Freezing one spin at a time: a lower bound for a ring of 6 sites in the Hubbard model

The six sites have one orbital each, and the six bonds are 1–2–3–4–5–6 and 1–6. The Hamiltonian is H = −t Σ hᵢⱼ + U Σ nᵢ↑nᵢ↓, where hᵢⱼ = Σσ (c†ᵢσ cⱼσ + h.c.) hops along a bond. Here t = 1 and U = 8, so energies are in units of t.

We bound E₀, the lowest energy of this finite lattice model with four electrons, from below using only 6×6 matrices.

Bounds are rounded outwards (lower ones down, upper ones up, after a tiny safety margin that can shift even round values), unless marked “about”. Percentages come from the printed numbers.

The one-electron levels are ±2 and ±1 (twice), so four free electrons leave an open shell, with two in the two orbitals at −1. Minimizing the one-body part and the interaction separately gives about −6.00. From above, the best determinant found, with Sᶻ = 1, gives −3.324 and a numerical eigenvector of spin 1 over 225 determinants gives E₀ ≤ −4.207, a correlation energy of 0.883.

Every multiplet has a state with two electrons of each spin. Write H = H↑ + H↓, where H↑ has the up spins' one-body terms and half of the interaction. The down electrons don't move in H↑ (a Falicov–Kimball model), so its minimum is found by freezing them on two sites, raising those by 4, and filling the lowest two levels. H↓ has the same minimum. There are 15 patterns, in 3 symmetry classes, and all were bounded in interval arithmetic in <0.01 s. A bond is cut if just one of its ends holds a frozen electron.

frozen on | equivalent patterns | bonds cut | moving electrons there | energy ≥
{1, 2} | 6 | 2 | 0.04 | −2.4279
{1, 4} | 3 | 4 | 0.06 | −2.3723
{1, 3} | 6 | 4 | 0.11 | −1.9660

With {1, 2} frozen, the filled levels are −1.681 and −0.747, and the next is 0.358. No pattern cuts fewer than its two bonds. Before rounding, the filled levels add up to the table's first energy, so E₀ ≥ 2×(−2.4279) = −4.8558. That closes 64% of the distance from −6.00 to the upper bound and leaves 73% of the correlation energy. A term Σ wᵢ(nᵢ↑ − nᵢ↓) can be moved from one half to the other, but all sites are equivalent and the bound is concave in w, so that gains nothing. For other U and electron numbers N the same steps give:

U | N | a lowest pattern at w = 0 | bonds cut | E₀ ≥ | E₀ ≤ (determinant)
−4 | 4 | {1, 4} | 4 | −11.124 | −10.034
0.5 | 4 | {1, 4} | 4 | −5.843 | −5.749
2 | 4 | {1, 4} | 4 | −5.465 | −4.999
4 | 4 | {1, 4} | 4 | −5.124 | −4.063
16 | 4 | {1, 2} | 2 | −4.690 | −3.070
8 | 2 | {1} | 2 | −3.599 | −3.155
8 | 6 | {1, 3, 5} | 6 | −2.602 | −1.477
8 | 8 | {1, 2, 3, 4} | 2 | 11.144 | 12.676
8 | 10 | {1, 2, 3, 4, 5} | 2 | 28.401 | 28.845